Certifying the spin gap of cyclopentadienone in the extended Hubbard model

The molecule is C₅H₄O, with the SMILES O=C1C=CC=C1. Its six heavy atoms, numbered in that order, have one π orbital each, and the six bonds are 1–2–3–4–5–6 and 2–6. The Hamiltonian is H = −t Σ hᵢⱼ + Σ εᵢnᵢ + U Σ nᵢ↑nᵢ↓ + V Σ (nᵢ − 1)(nⱼ − 1), where hᵢⱼ = Σσ (c†ᵢσ cⱼσ + h.c.) hops along a bond. Here t = 1, U = 6 and V = 1 on the bonds, so energies are in units of t. The site energy εᵢ is −1 on oxygen 1, and 0 elsewhere.

For six π electrons in this finite lattice model, E(S) is the lowest energy with total spin S. Which spin lies lowest, and by how much?

Bounds are rounded outwards (lower ones down, upper ones up, after a tiny safety margin that can shift even round values). Gaps and percentages come from the rounded numbers.

The Hückel levels are −2.228, −1.360, −0.618, −0.186, 1.618 and 1.775, so six free electrons close a shell below a gap of 0.432. Atom by atom, the frontier orbitals are (0, 0, 0.60, 0.37, −0.37, −0.60) at −0.618 and (0.55, −0.45, −0.32, 0.39, 0.39, −0.32) at −0.186.

S | multiplets | free electrons | E(S) ≤ (numerical eigenvector)
0 | 175 | −8.41 | −3.801
1 | 189 | −7.98 | −3.537
2 | 35 | −5.00 | −2.498
3 | 1 | −1.00 | −0.999

The trial states suggest Δ = E(1) − E(0) ≈ 0.264, but a positive lower bound on Δ needs a lower bound on E(1) above −3.801. We minimize ⟨H⟩ over moments for which ⟨A†B⟩ is a positive semidefinite matrix, and verify the dual solution in interval arithmetic. The sector enters as ⟨A†Z⟩ = 0 for Z = Σnᵢ − 6 and the total Sᶻ − S and S⁺, which annihilate a multiplet's top state. Moments are averaged over the symmetry (3↔6, 4↔5). Rung 0 draws A and B from 1, cᵢσ, nᵢ, nᵢ↑nᵢ↓, cᵢ↑cᵢ↓ and the spins Sᵢ, and each later rung adds a family, all together with adjoints, spin-rotated images and i ↔ j.

rung | added | moments | seconds | E(0) ≥ | E(1) ≥ | Δ ≥ | Δ ≤
0 | – | 69 and 123 | 0.2 | −8.282 | −7.489 | −3.688 | 4.745
1 | nᵢ↓cᵢ↑ on the 6 atoms | 94 and 173 | 0.2 | −4.826 | −4.338 | −0.537 | 1.289
2 | c†c and cc on all 15 pairs (the D, Q and G conditions) | 270 and 623 | 2.6 | −4.019 | −3.669 | 0.132 | 0.482
3 | Sᶻᵢcⱼ↑ + S⁻ᵢcⱼ↓ on the 6 bonds | 322 and 727 | 2.9 | −3.953 | −3.654 | 0.147 | 0.416
4 | nᵢcⱼ↑ on the 6 bonds | 413 and 916 | 3.7 | −3.913 | −3.638 | 0.163 | 0.376
5 | c†ⱼ↓cᵢ↑cᵢ↓ on the 6 bonds | 536 and 1162 | 5.3 | −3.884 | −3.617 | 0.184 | 0.347
6 | Sᶻᵢcₖ↑ + S⁻ᵢcₖ↓ on the 7 pairs i, k two bonds apart | 686 and 1524 | 10 | −3.858 | −3.590 | 0.211 | 0.321

Rung 2 is the first to prove Δ > 0, and the last bracket is 42% as wide as the expected gap. For the other spins, rung 1 without the condition on S⁺ gives E(S) ≥ −3.024 for all S ≥ 2. So the ground state is a singlet, and these bounds put every other spin at least 0.211 higher. Here the sectors are small enough for verified Cholesky factorizations of H − E. With the numerical eigenvectors they give −3.8020 ≤ E(0) ≤ −3.8019 and −3.5379 ≤ E(1) ≤ −3.5378, so 0.2640 ≤ Δ ≤ 0.2642. The differences of each rung's two lower bounds, 0.488, 0.350, 0.299, 0.275, 0.267 and 0.268 from rung 1 on, are only estimates. At rung 6, a rotation-invariant mixture with only ⟨S²⟩ ≥ 2 has 686 moments and gives E(1) ≥ −3.735, a loss of 0.145. Keeping Sᶻ = 1 but dropping the condition on S⁺ gives −3.592, a loss of 0.002.

Some uncertified moments at rung 6, beside the symmetry-averaged trial states', are:

moment | S = 0, optimum | S = 0, trial | S = 1, optimum | S = 1, trial
⟨Sᶻ₁⟩ | 0.000 | 0.000 | 0.372 | 0.371
⟨Sᶻ₂⟩ | 0.000 | 0.000 | −0.139 | −0.185
⟨Sᶻ₃⟩ | 0.000 | 0.000 | 0.313 | 0.361
⟨Sᶻ₄⟩ | 0.000 | 0.000 | 0.070 | 0.046
⟨h₁₂⟩ | 1.118 | 1.171 | 0.820 | 0.873
⟨h₂₃⟩ | 0.540 | 0.484 | 0.759 | 0.754
⟨h₃₄⟩ | 1.103 | 1.150 | 0.564 | 0.479
⟨h₄₅⟩ | 0.584 | 0.501 | 1.035 | 1.138
electrons per orbital at −2.228 | 1.750 | 1.744 | 1.723 | 1.723
electrons per orbital at −1.360 | 1.558 | 1.551 | 1.452 | 1.474
electrons per orbital at −0.618 | 1.501 | 1.540 | 1.093 | 1.030
electrons per orbital at −0.186 | 0.584 | 0.533 | 1.049 | 1.083

For other values of V the first rungs give these lower bounds on Δ.

V | E(0) ≤ | E(1) ≤ | difference | rung 1 | rung 2 | rung 3 | rung 4 | rung 5 | rung 6
0 | −3.443 | −3.218 | 0.225 | −0.243 | 0.087 | 0.118 | 0.126 | 0.146 | 0.177
0.75 | −3.703 | −3.450 | 0.253 | −0.450 | 0.122 | 0.141 | 0.155 | 0.176 | 0.203
1.5 | −4.021 | −3.731 | 0.290 | −0.741 | 0.156 | 0.166 | 0.183 | 0.204 | 0.228
3 | −4.997 | −4.546 | 0.451 | −1.627 | 0.310 | 0.310 | 0.316 | 0.322 | 0.333
6 | −11.565 | −9.993 | 1.572 | −3.062 | 0.606 | 0.606 | 0.765 | 0.813 | 0.837